Thermal correlation of the spin-½ transverse-field Ising ferromagnet on the martini lattice at T = 5

The infinite martini lattice has sites A, B, C and D in each cell (x,y). The bonds are A–B, A–C, A–D(0,−1), B–C, B–D(−1,0), C–D and their translates, where a bare letter means cell 0. Each site has Pauli matrices X, Y, Z, and H is the sum of −XᵢXⱼ over bonds and −Zᵢ over sites. Bound ⟨X₁X₂⟩, where spin 1 is on A and spin 2 is on B, in any equilibrium state at temperature T = 5 that has all of H's symmetries.

Bounds are rounded outwards (lower ones down, upper ones up), unless marked "about". Gaps come from the printed numbers.

In equilibrium no local operator a can lower the free energy, which gives the energy–entropy balance ⟨a†[H,a]⟩/T ≥ ⟨a†a⟩ ln(⟨a†a⟩/⟨aa†⟩). The right side is convex, and so at least its tangent (1 + t)⟨a†a⟩ − c⟨aa†⟩ whenever c ≥ eᵗ.

Number the nearby sites 3 = C, 4 = D(0,−1), 5 = D(−1,0). Then [H, X₁] = −2iY₁ and [H, Z₁] = 2iY₁X₂ + 2iY₁X₃ + 2iY₁X₄, and so on. Symmetry, with complex conjugation, reduces the averages needed below to m₁ = ⟨X₁X₂⟩, m₂ = ⟨Z₁⟩, m₃ = ⟨Y₁Y₂⟩, m₄ = ⟨X₁X₄⟩, m₅ = ⟨X₁X₂Z₃⟩, m₆ = ⟨Z₁X₂X₄⟩ and m₇ = ⟨X₂X₄⟩. Each inequality is scaled to whole numbers.

For a lower bound:
a = X₂ + iY₂ − X₁Z₂ has ⟨a†a⟩ = 3 − 2m₁ − 2m₂, ⟨aa†⟩ = 3 + 2m₁ + 2m₂ and ⟨a†[H,a]⟩ = −8 + 6m₁ + 8m₂ + 2m₃ + 4m₄ + 2m₅ + 2m₆ − 4m₇, and with t = −1/8, c = 23/26 gives −817 + 2454m₁ + 2662m₂ + 208m₃ + 416m₄ + 208m₅ + 208m₆ − 416m₇ ≥ 0.
a = X₂ − iY₂ + X₁Z₂ has ⟨a†a⟩ = 3 − 2m₁ + 2m₂, ⟨aa†⟩ = 3 + 2m₁ − 2m₂ and ⟨a†[H,a]⟩ = 2m₁ + 4m₂ − 2m₃ + 4m₄ − 2m₅ − 2m₆ − 4m₇, and with t = 1/4, c = 9/7 gives 15 + 766m₁ − 598m₂ − 56m₃ + 112m₄ − 56m₅ − 56m₆ − 112m₇ ≥ 0.
The positive operator (1 + X₂X₄)(1 − X₁X₄) gives 1 − m₁ − m₄ + m₇ ≥ 0.
Stationarity, ⟨[H, X₁Y₂]⟩ = 0, gives −m₁ + m₂ + m₃ + m₅ + m₆ = 0.
Added with weights 2, 9, 1745, 86, these make 246 + 9971m₁ + 28m₂ − 2m₃ + 95m₄ − 2m₅ − 2m₆ − 95m₇ ≥ 0. As no m exceeds 1 in size, m₁ ≥ −470/9971, about −0.047.

For an upper bound:
a = Z₂ + iX₁Y₂ has ⟨a†a⟩ = 2 + 2m₁, ⟨aa†⟩ = 2 − 2m₁ and ⟨a†[H,a]⟩ = 4 + 12m₁ + 4m₂ + 4m₄ + 4m₇, and with t = 1, c = 11/4 gives 23 − 71m₁ + 8m₂ + 8m₄ + 8m₇ ≥ 0.
a = X₂ − iY₂ − X₁Z₂ has ⟨a†a⟩ = 3 + 2m₁ + 2m₂, ⟨aa†⟩ = 3 − 2m₁ − 2m₂ and ⟨a†[H,a]⟩ = 8 + 14m₁ + 8m₂ + 2m₃ + 4m₄ + 2m₅ + 2m₆ + 4m₇, and with t = 1, c = 11/4 gives 77 − 134m₁ − 158m₂ + 8m₃ + 16m₄ + 8m₅ + 8m₆ + 16m₇ ≥ 0.
The positive operator (1 − X₂X₄)(1 − X₁X₄) gives 1 + m₁ − m₄ − m₇ ≥ 0.
Added with weights 19, 1, 163, these make 677 − 1320m₁ − 6m₂ + 8m₃ + 5m₄ + 8m₅ + 8m₆ + 5m₇ ≥ 0. As no m exceeds 1 in size, m₁ ≤ 239/440, about 0.543.

Imposing this for every a on k connected sites, at 12 equally spaced t up to ±1.1, with stationarity and positive density matrices on k + 1 sites, is a semidefinite program. Gaps are relative to the last interval's midpoint, 0.239.
k | shapes of k sites | unknown averages | m₁ ≥ | m₁ ≤ | gap | time
1 | 2 | 8 | −0.497 | 0.996 | 625% | 0.1 s
2 | 2 | 29 | 0.087 | 0.414 | 137% | 0.2 s
3 | 3 | 162 | 0.172 | 0.305 | 56% | 4 s

At k = 3, the range is [−0.334, 0.927] without the balance inequalities, [0.170, 0.893] with only the negative t, [0.134, 0.307] with only the positive t, and [0.168, 0.312] with four t up to ±0.9. Leaving out stationarity gives [0.162, 0.316]. At other temperatures, with the t spaced to suit, it is [0.049, 0.057] at T = 20, [0.096, 0.126] at T = 10, [0.266, 0.660] at T = 5/2 and [0.367, 0.894] at T = 5/4.